Two strictly correlated electrons in a harmonic dot

In the continuous plane, two electrons have the angle-averaged density ρ of oscillator orbitals of unit length. By radial nodes and angular momentum, the occupations are 3/2 in (0, 0) and 1/2 in (0, 2). Pairs at distance d repel with w = 1/d − 1/√(d² + 4). V is the least mean repulsion of any plan, a joint distribution of the two positions with density ρ.

Bounds on the repulsion are rounded outwards (lower ones down, upper ones up). Gaps come from the printed numbers.

The distance is at most r₁ + r₂, with equality on opposite sides of the centre. Its mean is therefore at most ∫rρ ≈ 1.5·0.8862 + 0.5·1.662 ≈ 2.160, and as w is falling and convex, V ≥ w(∫rρ) ≥ 0.123. Convexity also makes it best to match small radii with large ones, since swapping partners brings two distances closer together whenever one pair has both larger radii. With N(r) the mean number within r, the optimal plan has N(r₁) = t and N(r₂) = 2 − t, for t uniform in (0, 1). The two radii meet at r = 1.01.

To bound its energy, cut t into K equal slices. Since w is convex, a pair's mean repulsion in a slice is at least w at its mean distance (Jensen), and at most the chord of w there, drawn across all distances that the positions' ranges allow (w at the least, if they are unbounded). For K = 5, with the chords from unrounded radii:
t | inner radius | outer radius | mean distance | repulsion ≥ | ≤
0 to 0.2 | 0 to 0.378 | 1.88 to ∞ | 0.2485 + 2.206 | 0.0915 | 0.1673
0.2 to 0.4 | 0.378 to 0.555 | 1.57 to 1.88 | 0.4701 + 1.717 | 0.1198 | 0.1248
0.4 to 0.6 | 0.555 to 0.709 | 1.35 to 1.57 | 0.63315 + 1.4605 | 0.1322 | 0.1357
0.6 to 0.8 | 0.709 to 0.857 | 1.17 to 1.35 | 0.7832 + 1.261 | 0.1395 | 0.1425
0.8 to 1 | 0.857 to 1.01 | 1.01 to 1.17 | 0.93260 + 1.0892 | 0.1429 | 0.1458

Averaging over the slices, with the last upper bound standing for V in gap/V:
K | V ≥ | V ≤ | gap/V | time
1 | 0.123 | 0.545 | 336% | <0.01 s
2 | 0.124 | 0.221 | 77% | <0.01 s
5 | 0.12518 | 0.14322 | 14% | 0.01 s
20 | 0.12555 | 0.12737 | 1.4% | 0.03 s
100 | 0.125612 | 0.125772 | 0.13% | 0.1 s
500 | 0.1256190 | 0.1256362 | 0.014% | 0.7 s

The dual certificate is the Kantorovich potential u, with u′(r) = w′(r + f), where f is the partner's radius, and u(∞) = 0. Then u(r₁) + u(r₂) − w(d) is greatest on the plan, where it equals 0.383, so V = ∫ρu − 0.383. Uncertified values:
r | N(r) | f | w(r + f) | u(r) | u(f)
0.082 | 0.010 | 2.76 | 0.064 | 0.380 | 0.068
0.18 | 0.048 | 2.36 | 0.084 | 0.373 | 0.094
0.32 | 0.146 | 2.001 | 0.104 | 0.360 | 0.128
0.47 | 0.298 | 1.714 | 0.120 | 0.342 | 0.161
0.59 | 0.444 | 1.52 | 0.130 | 0.327 | 0.186
0.71 | 0.601 | 1.35 | 0.137 | 0.309 | 0.210
0.82 | 0.750 | 1.215 | 0.141 | 0.293 | 0.231
0.93 | 0.897 | 1.09 | 0.143 | 0.276 | 0.250
1 | 0.988 | 1.018 | 0.144 | 0.265 | 0.262
1.3 | 1.343 | 0.751 | 0.138 | 0.218 | 0.303
1.6 | 1.620 | 0.539 | 0.126 | 0.175 | 0.334
2 | 1.853 | 0.3205 | 0.105 | 0.128 | 0.360